BHe⁶⁺ at a bond length of 0.5: bounding the mean distance from the nucleus of charge 5 from both sides by a moment bootstrap

An electron moves around two fixed nuclei on the z axis: A, of charge 5, at z = −0.25, and B, of charge 2, at z = 0.25. The boron nucleus is A, not B. The electron's distances are a from A and b from B. E is the ground-state energy. In atomic units, without the constant Coulomb energy between A and B,
  H = −∇²/2 + V, with V = −5/a − 2/b.
Take it as known from a trial state that E ≤ −16.6163. The trial state's other means are not bounds, however. The task is to bound the mean distance from the nucleus of charge 5 in the exact state, without a basis set.

Use the prolate spheroidal coordinates λ = 2(a + b) and μ = 2(a − b), and let p = λ² − μ², so that λ ≥ 1, −1 ≤ μ ≤ 1 and V = 12μ/p − 28λ/p. The lowest state is unique and has no nodes, so it is a function of λ and μ. With Δ = ∇²,
  |∇λ|² = 16(λ² − 1)/p, |∇μ|² = 16(1 − μ²)/p, ∇λ·∇μ = 0, Δλ = 32λ/p, Δμ = −32μ/p.
The quantity to bound is the mean of O = λ/4 + μ/4. In the trial state, which comes from a large variational calculation, this mean is about 0.300 (computed).

Let ψ be the lowest state, ⟨X⟩ the mean of X with weight |ψ|², and g = ∇ ln ψ. For any function f, ⟨f(H − E)⟩ = 0, which after integrating by parts reads
  ⟨f|g|²/2 + f(V − E) − Δf/4⟩ = 0.
For any vector field Y, integrating by parts gives
  ⟨Y·g + div Y/2⟩ = 0,
where div(h∇v) = ∇h·∇v + hΔv. Here Y and ∇f must stay bounded near the charges, have no jumps, and grow at most like a power, so that no boundary term is left. The bootstrap keeps a few of these identities, forgets that they come from a wave function, and allows any probability distribution of the configuration and of g that satisfies them. The bound is the most extreme mean of any allowed distribution. An identity that this distribution already satisfies can't improve it alone. One that it violates may not either, if other distributions tie with it. To prove a bound, add the identities with multipliers, so that f and Y become sums. Completing the square in g gives
  ⟨f(V − E) − Δf/4 + div Y/2 − |Y|²/(2f)⟩ ≤ 0, provided that f ≥ 0.
As f ≥ 0, this stays true with E raised to −16.6163. Call the function in these brackets U. Then if O + U ≥ C everywhere, ⟨O⟩ ≥ C, and if O − U ≤ C everywhere, ⟨O⟩ ≤ C. “Proved” means that this was verified rigorously for all configurations by Bernstein subdivision. Proved bounds are rounded outwards. Limits are for ε → 0⁺, and a vanishing probability can still add to a mean that is large there. The distributions are rounded, so they meet even the kept identities only to within about 3% of their terms.

Each round scans a list of 26 simple identities for single additions, taking each f with its matching Y. It also looks for groups, by adding all the identities up to some degree and, if they gain, dropping the least useful in turn. It sets aside additions that gain too little, are numerically doubtful, or would bring more than 6 new identities or 14 in all. Of the rest it keeps the one with the largest estimate of ln(old gap/new gap)/(n + 1), even if another has a better bound. Here n is the number of identities added, and the gap is to the trial state's mean of O. Any other additions shown are picked afterwards, and only if their bounds are worse and don't nearly tie. The tests on the distributions also come afterwards, and play no part in the choice.

First the lower bound. Start with (1) and (2):
  (1) f = 1: ⟨|g|²⟩/2 + 12⟨μ/p⟩ − 28⟨λ/p⟩ − E = 0.
  (2) Y = ∇λ: ⟨∇λ·g⟩ + 16⟨λ/p⟩ = 0.
With f = 0.0002 and Y = 0.001∇λ, ⟨O⟩ ≥ 0.02 is proved.

Round 1. Some of the candidate identities:
  (3) f = λ²: ⟨λ²|g|²⟩/2 + 8⟨1/p⟩ − 24⟨λ²/p⟩ − 28⟨λ³/p⟩ + 12⟨λ²μ/p⟩ − E⟨λ²⟩ = 0.
  (4) Y = λ²∇λ: ⟨λ²∇λ·g⟩ + 32⟨λ³/p⟩ − 16⟨λ/p⟩ = 0.
  (5) Y = λ∇μ: ⟨λ∇μ·g⟩ − 16⟨λμ/p⟩ = 0.
  (6) Y = μ∇λ: ⟨μ∇λ·g⟩ + 16⟨λμ/p⟩ = 0.
  (7) f = μ: ⟨μ|g|²⟩/2 + 8⟨μ/p⟩ − 28⟨λμ/p⟩ + 12⟨μ²/p⟩ − E⟨μ⟩ = 0.
  (8) Y = μ∇μ: ⟨μ∇μ·g⟩ + 8⟨1/p⟩ − 24⟨μ²/p⟩ = 0.
  (9) f = λ: ⟨λ|g|²⟩/2 − 8⟨λ/p⟩ − 28⟨λ²/p⟩ + 12⟨λμ/p⟩ − E⟨λ⟩ = 0.
  (10) Y = λ∇λ: ⟨λ∇λ·g⟩ + 24⟨λ²/p⟩ − 8⟨1/p⟩ = 0.
  (11) Y = ∇μ: ⟨∇μ·g⟩ − 16⟨μ/p⟩ = 0.
Adding identities to those kept so far would give (computed):
  (3) and (4): no gain (meaning under about 1% of what is left to gain)
  (5): ⟨O⟩ ≥ 0.127
  (6): no gain
  (5), (6), (7), (8), (9) and (10): ⟨O⟩ ≥ 0.255
  (11): ⟨O⟩ ≥ 0.091
Keep (5), (6), (7), (8), (9) and (10). Leaving one of them out would give, for example (computed):
  (5), (6), (7), (8) and (9) alone: ⟨O⟩ ≥ 0.219
  (6), (7), (8), (9) and (10) alone: ⟨O⟩ ≥ 0.154
With f = 0.0493 + 0.0083λ − 0.0413μ and Y = (0.0675 + 0.02λ − 0.054μ)∇λ + (0.04λ − 0.05μ)∇μ, ⟨O⟩ ≥ 0.252 is proved.
The allowed distribution with the smallest ⟨O⟩ is about this one (computed), which no wave function has:
  probability 0.872 at λ = 1.42, μ = −0.66 (0.19 from A), with g = −1.49∇λ − 1.02∇μ
  probability 0.061 at λ = 1.57, μ = 1 (on the axis, 0.14 from B), with g = −2.13∇λ − 0.61∇μ
  probability 0.042 at λ = 1, μ = 0.72 (between A and B, 0.070 from B), with g = −1.74∇λ − 0.14∇μ
  probability 0.025 at λ = 1.2, μ = −1 (on the axis, 0.050 from A), with g = −1.45∇λ − 0.975∇μ
  probability 0.12ε at λ = 1/ε + 1, μ = 1 (far away, on the axis, on the side of B), with g = −2.41∇λ − 4.82∇μ

Round 2. Some of the candidate identities, tested on this distribution with E = −16.6163:
  (3) as above.
    Here the left side tends to +∞.
  (4) as above.
    Here the left side tends to −∞.
  (11) as above.
    Here the left side is −5.18 + 5.06 ≈ −0.12.
  (12) Y = μ²∇μ: ⟨μ²∇μ·g⟩ + 16⟨μ/p⟩ − 32⟨μ³/p⟩ = 0.
    Here the left side is −2.26 − 5.06 + 4.52 ≈ −2.80.
  (13) Y = λ²∇μ: ⟨λ²∇μ·g⟩ − 16⟨λ²μ/p⟩ = 0.
    Here the left side is −10.3 + 10.4 ≈ 0.1.
Adding identities to those kept so far would give (computed):
  (3) and (4): ⟨O⟩ ≥ 0.264
  (13): no gain
  (11): no gain
  (3), (11) and (12): ⟨O⟩ ≥ 0.282
Keep (3), (11) and (12). Leaving one of them out would give, for example (computed):
  (3) and (11) alone: ⟨O⟩ ≥ 0.267
  (11) and (12) alone: ⟨O⟩ ≥ 0.259
With f = 0.13697 − 0.0189λ − 0.0394μ + 0.002λ² and Y = (0.16135 − 0.0007λ − 0.046μ)∇λ + (0.1 + 0.003λ − 0.072μ − 0.01μ²)∇μ, ⟨O⟩ ≥ 0.2814 is proved.
The allowed distribution with the smallest ⟨O⟩ is about this one (computed), which no wave function has:
  probability 0.482 at λ = 1.26, μ = −0.39 (0.22 from A), with g = −1.35∇λ − 0.99∇μ
  probability 0.36 at λ = 2.09, μ = −0.61 (0.37 from A), with g = −1.44∇λ − 1.12∇μ
  probability 0.088 at λ = 1.21, μ = −1 (on the axis, 0.053 from A), with g = −1.32∇λ − 1.06∇μ
  probability 0.036 at λ = 2.12, μ = −1 (on the axis, 0.28 from A), with g = −1.42∇λ − 1.16∇μ
  probability 0.026 at λ = 3.2, μ = 1 (on the axis, 0.55 from B), with g = −1.96∇λ − 0.48∇μ
  probability 0.008 at λ = 1, μ = 0.9 (between A and B, 0.025 from B), with g = −1.41∇λ − 0.36∇μ

Round 3. Some of the candidate identities, tested on this distribution with E = −16.6163:
  (14) Y = μ³∇λ: ⟨μ³∇λ·g⟩ + 16⟨λμ³/p⟩ = 0.
    Here the left side is 3.70 − 4.47 ≈ −0.77.
  (15) f = μ³: ⟨μ³|g|²⟩/2 − 24⟨μ/p⟩ + 48⟨μ³/p⟩ − 28⟨λμ³/p⟩ + 12⟨μ⁴/p⟩ − E⟨μ³⟩ = 0.
    Here the left side is −2.58 + 8.28 − 9.93 + 7.82 + 3.01 − 3.36 ≈ 3.24.
  (16) Y = λμ∇λ: ⟨λμ∇λ·g⟩ + 24⟨λ²μ/p⟩ − 8⟨μ/p⟩ = 0.
    Here the left side is 12.4 − 16.9 + 2.8 ≈ −1.7.
  (17) f = μ²: ⟨μ²|g|²⟩/2 − 8⟨1/p⟩ + 24⟨μ²/p⟩ − 28⟨λμ²/p⟩ + 12⟨μ³/p⟩ − E⟨μ²⟩ = 0.
    Here the left side is 5.5 − 5.4 + 7.7 − 12.0 − 2.5 + 6.0 ≈ −0.7.
  (18) Y = μ²∇λ: ⟨μ²∇λ·g⟩ + 16⟨λμ²/p⟩ = 0.
    Here the left side is −6.74 + 6.86 ≈ 0.12.
  (4) as above.
    Here the left side is −52.1 + 66.0 − 14.6 ≈ −0.7.
  (19) Y = λμ∇μ: ⟨λμ∇μ·g⟩ + 8⟨λ/p⟩ − 24⟨λμ²/p⟩ = 0.
    Here the left side is 3.5 + 7.3 − 10.3 ≈ 0.5.
Adding identities to those kept so far would give (computed):
  (16): ⟨O⟩ ≥ 0.2852
  (14) and (15): ⟨O⟩ ≥ 0.2906
  (17) and (18): ⟨O⟩ ≥ 0.2847
  (4): ⟨O⟩ ≥ 0.2823
  (19): ⟨O⟩ ≥ 0.2852
Keep (14) and (15). Leaving one of them out would give, for example (computed):
  (14) alone: ⟨O⟩ ≥ 0.2825
  (15) alone: ⟨O⟩ ≥ 0.2871
With f = 0.2261 − 0.0273λ − 0.0371μ + 0.0026λ² + 0.006μ³ and Y = (0.27323 − 0.006λ − 0.0388μ + 0.007μ³)∇λ + (0.19 − 0.007λ − 0.098μ − 0.019μ²)∇μ, ⟨O⟩ ≥ 0.2902 is proved.
One more round was tried, but did not end in a better proved bound.

Now the upper bound. Start with (1) and (2).
No bound is found with these alone, so the search first adds (8) and (9).
With f = 0.02 + 0.017λ and Y = 0.06∇λ − 0.05μ∇μ, ⟨O⟩ ≤ 0.481 is proved.
The allowed distribution with the largest ⟨O⟩ is about this one (computed), which no wave function has:
  probability 0.65 at λ = 2.09, μ = 0.58 (0.38 from B), with g = −1.08∇λ + 0.522∇μ
  probability 0.35 at λ = 1.2, μ = −0.76 (0.11 from A), with g = −1.49∇λ − 0.941∇μ

Round 1. Some of the candidate identities, tested on this distribution with E = −16.6163:
  (6) as above.
    Here the left side is −2.21 − 2.80 ≈ −5.01.
  (5) as above.
    Here the left side is −1.23 + 2.80 ≈ 1.57.
  (10) as above.
    Here the left side is −24.7 + 30.9 − 4.5 ≈ 1.7.
  (11) as above.
    Here the left side is −1.69 + 3.44 ≈ 1.75.
  (19) as above.
    Here the left side is 3.44 + 6.59 − 9.47 ≈ 0.56.
  (12) as above.
    Here the left side is −1.19 − 3.44 + 4.69 ≈ 0.06.
Adding identities to those kept so far would give (computed):
  (11): ⟨O⟩ ≤ 0.455
  (19): no gain
  (12): no gain
  (5), (6) and (10): ⟨O⟩ ≤ 0.350
  (5): ⟨O⟩ ≤ 0.468
Keep (5), (6) and (10). Leaving one of them out would give, for example (computed):
  (5) and (6) alone: ⟨O⟩ ≤ 0.411
  (6) and (10) alone: ⟨O⟩ ≤ 0.388
With f = 0.0174 + 0.0297λ and Y = (0.037 + 0.03λ − 0.016μ)∇λ + (0.02λ − 0.038μ)∇μ, ⟨O⟩ ≤ 0.351 is proved.
The allowed distribution with the largest ⟨O⟩ is about this one (computed), which no wave function has:
  probability 0.74 at λ = 1.39, μ = −0.7 (0.17 from A), with g = −1.53∇λ − 0.927∇μ
  probability 0.18 at λ = 2.13, μ = 1 (on the axis, 0.28 from B), with g = −1.05∇λ − 0.057∇μ
  probability 0.073 at λ = 1, μ = 0.58 (between A and B, 0.11 from B), with g = −1.23∇λ + 0.043∇μ
  probability 0.007 at λ = 2.3, μ = −1 (on the axis, 0.33 from A), with g = −1.42∇λ − 0.98∇μ
  probability 0.21ε at λ = 1/ε + 1, μ = 0 (far away, in the midplane), with g = −1.01∇λ − 0.673∇μ

Round 2. Some of the candidate identities, tested on this distribution with E = −16.6163:
  (7) as above.
    Here the left side is −6.05 − 1.97 + 9.26 + 4.09 − 5.03 ≈ 0.30.
  (12) as above.
    Here the left side is −1.89 − 3.94 + 3.37 ≈ −2.46.
  (19) as above.
    Here the left side is 3.8 + 7.5 − 12.0 ≈ −0.7.
  (13) as above.
    Here the left side is −7.45 + 6.53 ≈ −0.92.
  (11) as above.
    Here the left side is −3.83 + 3.94 ≈ 0.11.
Adding identities to those kept so far would give (computed):
  (7): ⟨O⟩ ≤ 0.349
  (12): ⟨O⟩ ≤ 0.329
  (19): ⟨O⟩ ≤ 0.344
  (13): ⟨O⟩ ≤ 0.349
  (11): ⟨O⟩ ≤ 0.349
Keep (12). With f = 0.042 + 0.04303λ and Y = (0.072 + 0.05λ − 0.019μ)∇λ + (0.05λ − 0.057μ − 0.013μ²)∇μ, ⟨O⟩ ≤ 0.331 is proved.
The allowed distribution with the largest ⟨O⟩ is about this one (computed), which no wave function has:
  probability 0.6 at λ = 1.35, μ = −0.53 (0.21 from A), with g = −1.49∇λ − 0.94∇μ
  probability 0.23 at λ = 1.51, μ = 0.59 (0.23 from B), with g = −1.27∇λ − 0.35∇μ
  probability 0.17 at λ = 1.44, μ = −1 (on the axis, 0.11 from A), with g = −1.57∇λ − 1.12∇μ
  probability 0.27ε at λ = 1/ε + 1, μ = 0 (far away, in the midplane), with g = −1.16∇λ − 1.16∇μ

Round 3. Some of the candidate identities, tested on this distribution with E = −16.6163:
  (11) as above.
    Here the left side is −4.64 + 4.71 ≈ 0.07.
  (3) as above.
    Here the left side tends to +∞.
  (16) as above.
    Here the left side is 8.9 − 13.1 + 2.4 ≈ −1.8.
  (7) as above.
    Here the left side is −6.2 − 2.4 + 11.2 + 3.7 − 5.9 ≈ 0.4.
  (18) as above.
    Here the left side is −7.49 + 7.01 ≈ −0.48.
Adding identities to those kept so far would give (computed):
  (3) and (11): ⟨O⟩ ≤ 0.3186
  (16): no gain
  (7): ⟨O⟩ ≤ 0.3231
  (18): ⟨O⟩ ≤ 0.3282
Keep (3) and (11). Leaving one of them out would give, for example (computed):
  (11) alone: no gain
  (3) alone: ⟨O⟩ ≤ 0.3250
With f = 0.1129 + 0.0215λ + 0.0007λ² and Y = (0.1533 + 0.026λ − 0.016μ)∇λ + (0.08 + 0.02λ − 0.073μ − 0.019μ²)∇μ, ⟨O⟩ ≤ 0.3194 is proved.
The allowed distribution with the largest ⟨O⟩ is about this one (computed), which no wave function has:
  probability 0.564 at λ = 1.29, μ = −0.46 (0.21 from A), with g = −1.37∇λ − 0.955∇μ
  probability 0.23 at λ = 2.7, μ = −1 (on the axis, 0.43 from A), with g = −1.36∇λ − 1.07∇μ
  probability 0.17 at λ = 1.71, μ = 0.73 (0.25 from B), with g = −1.23∇λ − 0.33∇μ
  probability 0.036 at λ = 1.12, μ = −1 (on the axis, 0.030 from A), with g = −1.44∇λ − 1.13∇μ

Round 4. Some of the candidate identities, tested on this distribution with E = −16.6163:
  (15) as above.
    Here the left side is −3.94 + 7.32 − 9.03 + 7.24 + 2.59 − 4.23 ≈ −0.05.
  (14) as above.
    Here the left side is 5.34 − 4.14 ≈ 1.20.
  (7) as above.
    Here the left side is −5.6 − 2.4 + 11.2 + 3.6 − 6.7 ≈ 0.1.
  (19) as above.
    Here the left side is 2.6 + 7.0 − 10.3 ≈ −0.7.
  (18) as above.
    Here the left side is −8.46 + 6.85 ≈ −1.61.
  (16) as above.
    Here the left side is 14.4 − 14.1 + 2.4 ≈ 2.7.
Adding identities to those kept so far would give (computed):
  (14) and (15): ⟨O⟩ ≤ 0.3104
  (7): ⟨O⟩ ≤ 0.3171
  (19): ⟨O⟩ ≤ 0.3143
  (18): ⟨O⟩ ≤ 0.3150
  (16): ⟨O⟩ ≤ 0.3166
Keep (14) and (15). Leaving one of them out would give, for example (computed):
  (15) alone: no gain
  (14) alone: ⟨O⟩ ≤ 0.3163
With f = 0.24493 + 0.0162λ + 0.002λ² + 0.007μ³ and Y = (0.31922 + 0.03λ − 0.0159μ + 0.013μ³)∇λ + (0.21 + 0.012λ − 0.1219μ − 0.035μ²)∇μ, ⟨O⟩ ≤ 0.3109 is proved.

Together, 0.2902 ≤ ⟨O⟩ ≤ 0.3109.